Diamagnetism and the Landau bound combined

(a) A particle in the plane has H = Π² + V, where Π = p − A and ħ = 2m = 1. The field curl A is B = 4r², and V = r⁴. Enclose its lowest energy E₀ over all angular momenta.
(b) As in (a), with V = 2r⁴.

Bounds are rounded outwards (lower ones down, upper ones up). Gaps and percentages come from the rounded numbers as printed.

(a) As [Π₁, Π₂] = iB, Π² − B is a square. By the diamagnetic inequality also Π² ≥ div W − W² for any radial field W, with div W = W′ + W/r. Mixing them in shares θ and 1 − θ gives H ≥ U = V + θB + (1 − θ)(div W − W²).

θ = 1 has U = r⁴ + 4r², and so E₀ ≥ 0.

θ = 0 with W = r²/4 + 9r/8 has
  U = r⁴ + (−r⁴/16 − 9r³/16 − 81r²/64 + 3r/4 + 9/4) = 15r⁴/16 − 9r³/16 − 81r²/64 + 3r/4 + 9/4
  U − 33/16 = 15r⁴/16 − 9r³/16 − 81r²/64 + 3r/4 + 3/16 = r(r − 1)²(15r/16 + 21/16) + (27/64)(r − 2/3)² ≥ 0
so E₀ ≥ 33/16 > 2.062.

θ = 1/3 with W = r²/4 + 7r/4 has
  U = r⁴ + (1/3)·4r² + (2/3)(−r⁴/16 − 7r³/8 − 49r²/16 + 3r/4 + 7/2) = 23r⁴/24 − 7r³/12 − 17r²/24 + r/2 + 7/3
  U − 7/3 = 23r⁴/24 − 7r³/12 − 17r²/24 + r/2 = (23/24)r²(r − 2/3)² + (25/36)r(r − 49/60)² + 191r/5184 ≥ 0
so E₀ ≥ 7/3 > 2.333.

Upper bound. Take A azimuthal, of size r³. Radial states see the potential r⁶ + r⁴. Take ψ = (1 + r²)φ with φ = e^(−5r²/3), so that ψ′/φ = −10r³/3 − 4r/3. Averaging over the normalized φ², ⟨rⁿ⁺²⟩/⟨rⁿ⟩ = 3(n + 2)/20, so ⟨r²⟩ = 3/10, ⟨r⁴⟩ = 9/50, ⟨r⁶⟩ = 81/500, ⟨r⁸⟩ = 243/1250 and ⟨r¹⁰⟩ = 729/2500. Then
  norm = ⟨r⁴ + 2r² + 1⟩ = 9/50 + 3/5 + 1 = 89/50
  kinetic = ⟨100r⁶/9 + 80r⁴/9 + 16r²/9⟩ = 9/5 + 8/5 + 8/15 = 59/15
  potential = ⟨r¹⁰ + 3r⁸ + 3r⁶ + r⁴⟩ = 729/2500 + 729/1250 + 243/500 + 9/50 = 963/625
and E₀ ≤ (59/15 + 963/625)/(89/50) = 20528/6675 < 3.076.

So 2.333 ≤ E₀ ≤ 3.076, a gap of 28% of ⟨Π²⟩ (2.66). Numerically (uncertified) E₀ ≈ 3.0580. On the same scale the lower bounds 0.000, 2.062 and 2.333 miss it by 115%, 37% and 27%, and the upper by 0.68%.

(b) θ = 1 has U = 2r⁴ + 4r², and so E₀ ≥ 0.

θ = 0 with W = 2r²/5 + 7r/5 has
  U = 2r⁴ + (−4r⁴/25 − 28r³/25 − 49r²/25 + 6r/5 + 14/5) = 46r⁴/25 − 28r³/25 − 49r²/25 + 6r/5 + 14/5
  U − 21/8 = (r − 7/8)²(46r²/25 + 512r/245 + 8/35) + r³/98 + 67r²/1120 ≥ 0
so E₀ ≥ 21/8 = 2.625.

θ = 1/4 with W = 2r²/5 + 9r/5 has
  U = 2r⁴ + (1/4)·4r² + (3/4)(−4r⁴/25 − 36r³/25 − 81r²/25 + 6r/5 + 18/5) = 47r⁴/25 − 27r³/25 − 143r²/100 + 9r/10 + 27/10
  U − 67/25 = r(r − 3/4)²(47r/25 + 87/50) + (49/400)(r − 9/28)² + 47/6400 ≥ 0
so E₀ ≥ 67/25 = 2.68.

Upper bound. Take A azimuthal, of size r³. Radial states see the potential r⁶ + 2r⁴. Take ψ = (1 + 3r²/2)φ with φ = e^(−2r²), so that ψ′/φ = −6r³ − r. Averaging over the normalized φ², ⟨rⁿ⁺²⟩/⟨rⁿ⟩ = (n + 2)/8, so ⟨r²⟩ = 1/4, ⟨r⁴⟩ = 1/8, ⟨r⁶⟩ = 3/32, ⟨r⁸⟩ = 3/32 and ⟨r¹⁰⟩ = 15/128. Then
  norm = ⟨9r⁴/4 + 3r² + 1⟩ = 9/32 + 3/4 + 1 = 65/32
  kinetic = ⟨36r⁶ + 12r⁴ + r²⟩ = 27/8 + 3/2 + 1/4 = 41/8
  potential = ⟨9r¹⁰/4 + 15r⁸/2 + 7r⁶ + 2r⁴⟩ = 135/512 + 45/64 + 21/32 + 1/4 = 959/512
and E₀ ≤ (41/8 + 959/512)/(65/32) = 3583/1040 < 3.446.

So 2.680 ≤ E₀ ≤ 3.446, a gap of 28% of ⟨Π²⟩ (2.76). Numerically (uncertified) E₀ ≈ 3.4219. On the same scale the lower bounds 0.000, 2.625 and 2.680 miss it by 124%, 29% and 27%, and the upper by 0.87%.